Contact forces on a line: energy bounds for AAB, AAAB, AAAAB and AAAAAB with masses 1 : 1

Particles on a continuous line, at zero total momentum, have H = Σpᵢ²/2mᵢ − Σgᵢⱼ δ(xᵢ − xⱼ), with ħ = 1, masses m_A = 1 and m_B = 1, and couplings g_AA = 3 and g_AB = 4. Like particles are bosons. Bound the bottom E of the spectrum of AAB, AAAB, AAAAB and AAAAAB, and test its stability.

Bounds given as decimals are rounded outwards (lower ones down, upper ones up), and decimal values of ε down. Percentages come from the printed numbers.

Pairs. If the kinetic energy is shared out as Σaᵢⱼpᵢⱼ², with pᵢⱼ conjugate to xᵢ − xⱼ, each attractive pair contributes at least −g²/4a. With μ the reduced mass, the naive a = 1/[2μ(N − 1)], for N particles, drops the pairs' overall motion, and Hall and Post's a = (mᵢ + mⱼ)/(2μΣm) does not. Their optimized version also mixes spectators' momenta into each pᵢⱼ (particles are numbered alphabetically). Percentages are gaps to the best upper bound, relative to its size.
For AAB, the attractive pairs AA and AB get a = (1/2, 1/2) and E ≥ −9/2 + 2 × (−8) = −41/2 (51%), or a = (2/3, 2/3) and E ≥ −27/8 + 2 × (−6) = −123/8 (14%). With p₁₂ = (p₁ − p₂)/2 and p₁₃ = (p₁ − p₃)/2 − (1/20)p₂, the shares can be a = (0.5683, 0.7134), rounded down, and E ≥ −15.18 (12%).
For AAAB, the attractive pairs AA and AB get a = (1/3, 1/3) and E ≥ 3 × (−27/4) + 3 × (−12) = −225/4 (82%), or a = (1/2, 1/2) and E ≥ 3 × (−9/2) + 3 × (−8) = −75/2 (22%). With p₁₂ = (p₁ − p₂)/2 and p₁₄ = (p₁ − p₄)/2 − (1/18)(p₂ + p₃), the shares can be a = (0.43598, 0.56055), rounded down, and E ≥ −36.89 (20%).
For AAAAB, the attractive pairs AA and AB get a = (1/4, 1/4) and E ≥ 6 × (−9) + 4 × (−16) = −118 (103%), or a = (2/5, 2/5) and E ≥ 6 × (−45/8) + 4 × (−10) = −295/4 (27%). With p₁₂ = (p₁ − p₂)/2 and p₁₅ = (p₁ − p₅)/2 − (1/18)(p₂ + p₃ + p₄), the shares can be a = (0.35827, 0.45918), rounded down, and E ≥ −72.53 (25%).
For AAAAAB, the attractive pairs AA and AB get a = (1/5, 1/5) and E ≥ 10 × (−45/4) + 5 × (−20) = −425/2 (117%), or a = (1/3, 1/3) and E ≥ 10 × (−27/4) + 5 × (−12) = −255/2 (30%). With p₁₂ = (p₁ − p₂)/2 and p₁₆ = (p₁ − p₆)/2 − (1/18)(p₂ + p₃ + p₄ + p₅), the shares can be a = (0.3040, 0.3888), rounded down, and E ≥ −125.46 (28%).

Orderings. Cut space into the orderings of the particles, and split each contact's g into shares y and y′ for the two orderings that meet there. In one ordering, give the particles numbers u that step up by y from left to right. Completing the squares |∂ᵢΨ + 2mᵢuᵢΨ|², with Σmu shifted to 0, absorbs those shares and leaves the energy ε = −2[Σmu² − (Σmu)²/Σm], so E ≥ min ε. One choice is y = g/2. Another is Barta's, 2mᵢuᵢ = −∂ᵢ ln ψ for ψ = exp(−Σκᵢⱼ|xᵢ − xⱼ|) with κ = μg, and then ε is ψ's local energy. Mirror images are counted together.
For AAB, κ = 3/2 (AA) and 2 (AB).
ordering | ε for y = g/2 | 2mu from ψ | its ε
AAB | −37/3 | −7/2, −1/2, 4 | −57/4
ABA | −16 | −7/2, 0, 7/2 | −49/4
Halving is limited by ABA, where u = (0, 2, 4) and E ≥ −2[20 − 6²/3] = −16 (18%). Barta's choice is limited by AAB, and gives E ≥ −57/4 (5.3%).
For AAAB, κ = 3/2 (AA) and 2 (AB).
ordering | ε for y = g/2 | 2mu from ψ | its ε
AAAB | −219/8 | −5, −2, 1, 6 | −33
AABA | −275/8 | −5, −2, 2, 5 | −29
Halving is limited by AABA, where u = (0, 3/2, 7/2, 11/2) and E ≥ −2[179/4 − (21/2)²/4] = −275/8 (11%). Barta's choice is limited by AAAB, and gives E ≥ −33 (7.0%).
For AAAAB, κ = 3/2 (AA) and 2 (AB).
ordering | ε for y = g/2 | 2mu from ψ | its ε
AAAAB | −257/5 | −13/2, −7/2, −1/2, 5/2, 8 | −125/2
AAABA | −308/5 | −13/2, −7/2, −1/2, 4, 13/2 | −113/2
AABAA | −65 | −13/2, −7/2, 0, 7/2, 13/2 | −109/2
Halving is limited by AABAA, where u = (0, 3/2, 7/2, 11/2, 7) and E ≥ −2[375/4 − (35/2)²/5] = −65 (12%). Barta's choice is limited by AAAAB, and gives E ≥ −125/2 (7.4%).
For AAAAAB, κ = 3/2 (AA) and 2 (AB).
ordering | ε for y = g/2 | 2mu from ψ | its ε
AAAAAB | −260/3 | −8, −5, −2, 1, 4, 10 | −105
AAAABA | −100 | −8, −5, −2, 1, 6, 8 | −97
AAABAA | −320/3 | −8, −5, −2, 2, 5, 8 | −93
Halving is limited by AAABAA, where u = (0, 3/2, 3, 5, 7, 17/2) and E ≥ −2[315/2 − 25²/6] = −320/3 (9.1%). Barta's choice is limited by AAAAAB, and gives E ≥ −105 (7.3%).

Best shares. Maximizing min ε, with y + y′ ≥ g at each contact, is a convex problem, whose solution is rounded here. The last column compares its multipliers with the orderings' probabilities in the best one-term trial state shown below, each rounded so that they add up to 1. For AAB:
ordering | y | ε | probability
AAB | 1.5, 2.16 | −13.55 | 0.655 / 0.642
ABA | 1.84, 1.84 | −13.55 | 0.345 / 0.358
So E ≥ −13.55, and with six decimals in y, E ≥ −13.5414 (0.069%, 0.05 s).
For AAAB:
ordering | y | ε | probability
AAAB | 1.5, 1.5, 2.318 | −30.87 | 0.479 / 0.468
AABA | 1.5, 2, 1.682 | −30.87 | 0.521 / 0.532
So E ≥ −30.87, and with six decimals in y, E ≥ −30.868 (0.081%, 0.01 s).
For AAAAB:
ordering | y | ε | probability
AAAAB | 1.5, 1.5, 1.5, 2.475 | −58.23 | 0.374 / 0.347
AAABA | 1.5, 1.5, 2.158, 1.525 | −58.23 | 0.414 / 0.428
AABAA | 1.5, 1.842, 1.842, 1.5 | −58.25 | 0.212 / 0.225
So E ≥ −58.25, and with six decimals in y, E ≥ −58.228 (0.070%, 0.02 s).
For AAAAAB:
ordering | y | ε | probability
AAAAAB | 1.5, 1.5, 1.5, 1.5, 2.632 | −97.87 | 0.304 / 0.289
AAAABA | 1.5, 1.5, 1.5, 2.316, 1.368 | −97.88 | 0.342 / 0.342
AAABAA | 1.5, 1.5, 2, 1.684, 1.5 | −97.88 | 0.354 / 0.369
So E ≥ −97.88, and with six decimals in y, E ≥ −97.871 (0.059%, 0.02 s).

Upper bounds. The state exp(−Σ c × gap between neighbours) is continuous if each rate c depends only on the two groups that the gap separates, and an ordering then has weight Π1/c, as does its mirror image.
For AAB, ψ has c = 7/2 (A|AB) and 4 (B|AA), and the weighted mean of its ε gives E ≤ −595/44. Rates (3.5, 3.9) give −13.5279, and a sum of six such terms gives −13.5321 (0.1 s).
For AAAB, ψ has c = 5 (A|AAB), 6 (B|AAA) and 7 (AA|AB), and the weighted mean of its ε gives E ≤ −339/11. Rates (5.1, 5.8, 7) give −30.837, and a sum of six such terms gives −30.843 (0.6 s).
For AAAAB, ψ has c = 13/2 (A|AAAB), 8 (B|AAAA), 10 (AA|AAB) and 21/2 (AB|AAA), and the weighted mean of its ε gives E ≤ −1279/22. A sum of six such terms gives −58.187 (1.1 s).
For AAAAAB, ψ has c = 8 (A|AAAAB), 10 (B|AAAAA), 13 (AA|AAAB), 14 (AB|AAAA) and 15 (AAA|AAB), and the weighted mean of its ε gives E ≤ −1075/11. Rates (8.1, 9.6, 13, 14, 15) give −97.772, and a sum of six such terms gives −97.813 (1.2 s).

Result. The same method bounds the fragments, whose energies are the break-up thresholds. For AAB, −13.5414 ≤ E ≤ −13.5321. The thresholds obey E(AB) ≥ −4 and E(AA) ≥ −9/4, so AAB is stable by at least 9.5. For AAAB, −30.868 ≤ E ≤ −30.843. The thresholds obey E(AAB) ≥ −13.542, E(AAA) ≥ −9.000 and E(AB) + E(AA) ≥ −6.250, so AAAB is stable by at least 17. For AAAAB, −58.228 ≤ E ≤ −58.187. The thresholds obey E(AAAB) ≥ −30.868, E(AAAA) ≥ −22.500, E(AAB) + E(AA) ≥ −15.792 and E(AAA) + E(AB) ≥ −13.000, so AAAAB is stable by at least 27. For AAAAAB, −97.871 ≤ E ≤ −97.813. The thresholds obey E(AAAAB) ≥ −58.228, E(AAAAA) ≥ −45.000, E(AAAB) + E(AA) ≥ −33.118 and E(AAAA) + E(AB) ≥ −26.500, and the rest are no lower than the last, so AAAAAB is stable by at least 39.